The dipole moment μ_z of quartet CrN from density matrices under an energy cap

CrN has a bond of 1.55 Å, with z pointing from Cr to N. Ĥ is the Coulomb Hamiltonian of 9 electrons (22 more are frozen) in 9 orbitals: 8σ² 3π⁴ 1δ² 9σ¹ of Hartree–Fock (ROHF) in def2-TZVP, and the 3 virtual combinations closest to the MINAO space. Its rounded integrals define a finite-basis problem, not the continuum one. Energies are in mEh, with totals counted from E(ROHF) = −1097.562 Eh. The spin-averaged Fock levels are 8σ −445 (51% on Cr), 3π −403 (73% on N), 1δ −141 (100% on Cr), 9σ −123 (91% on Cr), 4π 202 (73% on Cr) and 10σ 226 (55% on N). Percentages are uncertified weights of orbitals on atoms and, below, of vectors in excitations i → a of the ROHF determinant (only the largest are listed).

ψ is the lowest of 1472 ⁴A₂ states (in C₂v), and A is the dipole moment μ_z, Σqz over all charges q, about the centre of nuclear charge (in D). Operators are projected on these states. Enclose ⟨A⟩ in ψ by semidefinite programs over the 498 elements of the spin-averaged one- and two-electron density matrices, given the electron number N, the spin S and an upper bound U on the energy. Only the mean of S² is imposed, which is weaker than working in the state of largest S_z. Bounds are rounded outwards. Widths are taken from the printed bounds; other table entries, intermediate steps and diagnostics use unrounded values.

The one-electron matrix of A has the rounded eigenvalues −6.53, −5.48 (×2), 1.34, 1.61 (×2), 1.68 (×2), 4.63, and the frozen electrons add 9.14. Filling the unrounded ones from either end with 6 up spins and 3 down spins gives A₋ = −21.3 ≤ A ≤ A₊ = 29.7. Shell by shell, ROHF gives 9.142 (frozen electrons) − 2×2.455 (8σ) − 4×3.821 (3π) + 2×1.682 (1δ) + 3.444 (9σ) ≈ −4.24. Every state has ⟨O†O⟩ ≥ 0 for O ~ aa (D), a†a† (Q) and a†a (G), and ⟨O†O + OO†⟩ ≥ 0 for aaa (T1) and a†aa (T2). For O ~ a†a that keep its spin and spatial symmetry, the eigenstate ψ also obeys 8 Brillouin equations ⟨[Ĥ, O]⟩ = 0 (B) and, being the lowest, stability, ⟨[O†, [Ĥ, O]]⟩ ≥ 0 (St). So ⟨A⟩ lies between the extremes of A over all density matrices that pass these tests and have ⟨Ĥ⟩ ≤ U; no gap is needed. With U = −208.98, from full CI, verified dual solutions give these intervals, whose widths are in units of 1.13, the distance from ROHF's −4.24 to the uncertified true −3.11:
conditions | largest block | seconds | energy ≥ | ⟨A⟩ | width
D and occupations ≤ 2 | 17 | 0.29 | −5171 | [−21.6, 19.3] | 36
DQ | 17 | 0.35 | −2586 | [−13.7, 14.3] | 25
DQG | 25 | 1.1 | −248 | [−6.3, 0.1] | 5.7
DQG + B | 25 | 0.96 | −248 | [−5.0, −1.1] | 3.5
DQG + T1 + T2 | 196 | 47 | −222 | [−4.9, −1.3] | 3.2
DQG + T1 + T2 + B | 196 | 40 | −222 | [−3.9, −2.3] | 1.4

B removes 39% of the DQG width. It cannot raise the energy bound, since the relaxed set is closed under orbital rotations. T1 and T2 take the distance from that bound to U from 39.02 to 13.02, for which a square-root law predicts a width of 6.4×√(13.02/39.02) ≈ 3.7; it is 3.6. Keeping occupations between 0 and 2, DQG + B gives [−6.0, −0.7] without D, [−5.5, −0.4] without Q and [−11.4, 14.0] without G.

On states of this N and S, with the squares O†O sorted by O's spin, the DQG certificates read, with rounded multipliers, A + 6.3 ⪰ 0.0461(U − Ĥ) + squares, whose mean in ψ includes 72% from singlet G, 14% from triplet G and 5.2% from singlet D; and 0.1 − A ⪰ 0.0372(U − Ĥ) + squares, whose mean in ψ includes 73% from singlet G, 10% from singlet Q and 6.5% from singlet D. DQG's extreme one-electron density matrices (uncertified) differ most in:
element | of A | at the minimum | in ψ | at the maximum
9σ–10σ | 2.47 | −0.208 | 0.036 | 0.142
8σ–10σ | 4.03 | −0.350 | −0.248 | −0.089
3π–4π | 3 | 0.083 | 0.146 | 0.206
9σ | 3.44 | 0.924 | 1.008 | 1.046
The minimum has |⟨[Ĥ, O]⟩| = 270 for the rotation of 8σ into 10σ, and a violated doublet T2 condition, led by a†(1δ) a(4π) a(3π). The maximum has |⟨[Ĥ, O]⟩| = 370 for the rotation of 8σ into 10σ, and a violated doublet T2 condition, led by a†(1δ) a(4π) a(3π).

Looser caps give these intervals, beside the extremes over genuine states under the same cap:
cap U | all ⁴A₂ states (uncertified) | DQG | DQG + B | DQG + B + St
none | – | [−21.3, A₊] | [−19.9, 29.5] | [−11.4, 16.1]
0 (ROHF) | [−11.2, 4.2] | [−11.9, 5.8] | [−9.5, 3.6] | [−9.4, 3.5]
−174.2 (CISD) | [−6.2, −0.4] | [−7.7, 1.2] | [−6.1, −0.2] | [−6.1, −0.2]
−208.98 (full CI) | [−3.134, −3.088] | [−6.3, 0.1] | [−5.0, −1.1] | [−5.0, −1.1]

With no cap, B and St leave 54% of DQG's interval, and B alone 97%. The ROHF value, −4.24, is first excluded by DQG + T1 + T2 + B, and that proves that correlation in this space raises ⟨A⟩ by 0.3 to 2.0 D. ⟨A⟩ is negative, as DQG + B is the first to prove, so that the N end is the negative one.